Moments of a positive wave function for a particle on the 3-sphere

(a) A particle on the unit 3-sphere has H = −∇² + V with V = −10 cos θ (ħ²/2m = 1), where θ is the angle from a pole. E₀ is its lowest energy. Enclose E₀ by the method of Handy and Bessis, with no trial state.
(b) As in (a), with V = −10 cos θ − cos²θ.

Bounds are rounded outwards (lower ones down, upper ones up). Gaps and percentages come from the rounded numbers as printed.

(a) The ground state has no node, so work among functions of θ alone. Here ∇²ψ = ψ″ + 2ψ′ cot θ, with weight sin²θ. With c = cos θ ∈ [−1, 1], V = −10c.

The lowest eigenfunction ψ is positive, so μₙ = (cⁿ, ψ) are moments of a positive measure; set μ₀ = 1. Moving H onto the test function gives Eμₙ = (Hcⁿ, ψ), which fixes each next moment.

Eμ₀ = −10μ₁ gives μ₁ = −E/10. As 1 − c ≥ 0, μ₀ − μ₁ ≥ 0, that is E ≥ −10. As c + 1 ≥ 0, μ₀ + μ₁ ≥ 0, that is E ≤ 10.

Eμ₁ = 3μ₁ − 10μ₂ gives μ₂ = (E² − 3E)/100. As (c + 1)(1 − c) ≥ 0, μ₀ − μ₂ ≥ 0, that is −E² + 3E + 100 ≥ 0. Its real zeros are near −8.612 and 11.6. It is negative on [−10, −8.7], so E₀ > −8.7. By Cauchy–Schwarz, μ₀μ₂ − μ₁² ≥ 0, that is E ≤ 0.

Eμ₂ = −2μ₀ + 8μ₂ − 10μ₃ gives μ₃ = (−E³ + 11E² − 24E − 200)/1000. By Cauchy–Schwarz with weight 1 − c, (μ₀ − μ₁)(μ₂ − μ₃) − (μ₁ − μ₂)² ≥ 0, that is −E³ − 13E² + 28E + 400 ≥ 0. Its real zeros are near −12.7, −5.741 and 5.47. It is negative on [−8.7, −5.8], so E₀ > −5.8. By Cauchy–Schwarz with weight 1 + c, (μ₀ + μ₁)(μ₂ + μ₃) − (μ₁ + μ₂)² ≥ 0, that is −E³ + 19E² − 68E − 400 ≥ 0. Its real zero is near −2.990. It is negative on [−2.9, 0], so E₀ < −2.9.

Eμ₃ = −6μ₁ + 15μ₃ − 10μ₄ gives μ₄ = (E⁴ − 26E³ + 189E² + 440E − 3000)/10000. By Cauchy–Schwarz with weight 1 − c², (μ₀ − μ₂)(μ₂ − μ₄) − (μ₁ − μ₃)² ≥ 0, that is −7E⁵ + 98E⁴ + 1001E³ − 15496E² − 34600E + 260000 ≥ 0. Its real zeros are near −11.0, −5.0289 and 3.53. It is negative on [−5.8, −5.03], so E₀ > −5.03. By Cauchy–Schwarz with weight c², μ₂μ₄ − μ₃² ≥ 0, that is −7E⁵ + 98E⁴ + E³ − 496E² − 600E − 40000 ≥ 0. Its real zeros are near −4.3709, 5.63 and 13.4. It is negative on [−4.37, −2.9], so E₀ < −4.37.

Eμ₄ = −12μ₂ + 24μ₄ − 10μ₅ gives μ₅ = (−E⁵ + 50E⁴ − 813E³ + 2896E² + 17160E − 72000)/100000.

Eμ₅ = −20μ₃ + 35μ₅ − 10μ₆ gives μ₆ = (E⁶ − 85E⁵ + 2563E⁴ − 29351E³ + 62200E² + 720600E − 2120000)/1000000. As (c + 1)³(1 − c)³ ≥ 0, μ₀ − 3μ₂ + 3μ₄ − μ₆ ≥ 0, that is −E⁶ + 85E⁵ − 2263E⁴ + 21551E³ − 35500E² − 498600E + 2220000 ≥ 0. Its real zeros are near −4.7929, 10.6, 23.0 and 44.5. It is negative on [−5.03, −4.8], so E₀ > −4.8.

So −4.80 ≤ E₀ ≤ −4.37, a gap of 8.0% of the zero-point energy (5.38). Numerically (uncertified) E₀ ≈ −4.623. On the same scale the lower bounds −10.00, −8.70, −5.80, −5.03 and −4.80 miss it by 100%, 76%, 22%, 7.6% and 3.3%, and the upper bounds 10.00, 0.00, −2.90 and −4.37 by 272%, 86%, 32% and 4.7%.

(b) With c = cos θ ∈ [−1, 1], V = −c² − 10c.

The lowest eigenfunction ψ is positive, so μₙ = (cⁿ e^c, ψ) are moments of a positive measure; set μ₀ = 1. Moving H onto the test function gives Eμₙ = (H(cⁿ e^c), ψ), which fixes each next moment.

Eμ₀ = −μ₀ − 7μ₁ gives μ₁ = (−E − 1)/7. As 1 − c ≥ 0, μ₀ − μ₁ ≥ 0, that is E ≥ −8. As c + 1 ≥ 0, μ₀ + μ₁ ≥ 0, that is E ≤ 6.

Eμ₁ = −2μ₀ + 2μ₁ − 5μ₂ gives μ₂ = (E² − E − 16)/35. As (c + 1)(1 − c) ≥ 0, μ₀ − μ₂ ≥ 0, that is −E² + E + 51 ≥ 0. Its real zeros are near −6.659 and 7.66. It is negative on [−8, −6.7], so E₀ > −6.7. By Cauchy–Schwarz, μ₀μ₂ − μ₁² ≥ 0, that is 2E² − 17E − 117 ≥ 0. Its real zeros are near −4.5000 and 13.0. It is negative on [−4.49, 6], so E₀ < −4.49.

Eμ₂ = −2μ₀ − 4μ₁ + 7μ₂ − 3μ₃ gives μ₃ = (−E³ + 8E² + 29E − 162)/105. By Cauchy–Schwarz with weight 1 − c, (μ₀ − μ₁)(μ₂ − μ₃) − (μ₁ − μ₂)² ≥ 0, that is 2E⁴ − 9E³ − 342E² − 446E + 4197 ≥ 0. Its real zeros are near −8.91, −5.19707, 2.88 and 15.7. It is negative on [−6.7, −5.198], so E₀ > −5.198. By Cauchy–Schwarz with weight 1 + c, (μ₀ + μ₁)(μ₂ + μ₃) − (μ₁ + μ₂)² ≥ 0, that is 2E⁴ − 49E³ + 218E² + 1074E − 7623 ≥ 0. Its real zeros are near −5.0289 and 17.0. It is negative on [−5.02, −4.49], so E₀ < −5.02.

Eμ₃ = −6μ₁ − 6μ₂ + 14μ₃ − μ₄ gives μ₄ = (E⁴ − 22E³ + 65E² + 676E − 1890)/105. By Cauchy–Schwarz with weight 1 − c², (μ₀ − μ₂)(μ₂ − μ₄) − (μ₁ − μ₃)² ≥ 0, that is 2E⁶ − 53E⁵ + 123E⁴ + 4219E³ − 16633E² − 85425E + 260217 ≥ 0. Its real zeros are near −6.92, −5.138567, 2.60 and 18.8. It is negative on [−5.198, −5.1386], so E₀ > −5.1386. By Cauchy–Schwarz with weight c², μ₂μ₄ − μ₃² ≥ 0, that is 2E⁶ − 53E⁵ + 207E⁴ + 2101E³ − 9067E² − 17382E + 64476 ≥ 0. Its real zeros are near −5.135103, −3.20, 2.53, 4.62, 8.96 and 18.7. It is negative on [−5.1351, −5.02], so E₀ < −5.1351.

So −5.1386 ≤ E₀ ≤ −5.1351, a gap of 0.060% of the zero-point energy (5.86). Numerically (uncertified) E₀ ≈ −5.13603. On the same scale the lower bounds −8.0000, −6.7000, −5.1980 and −5.1386 miss it by 49%, 27%, 1.1% and 0.044%, and the upper bounds 6.0000, −4.4900, −5.0200 and −5.1351 by 190%, 11%, 2.0% and 0.016%.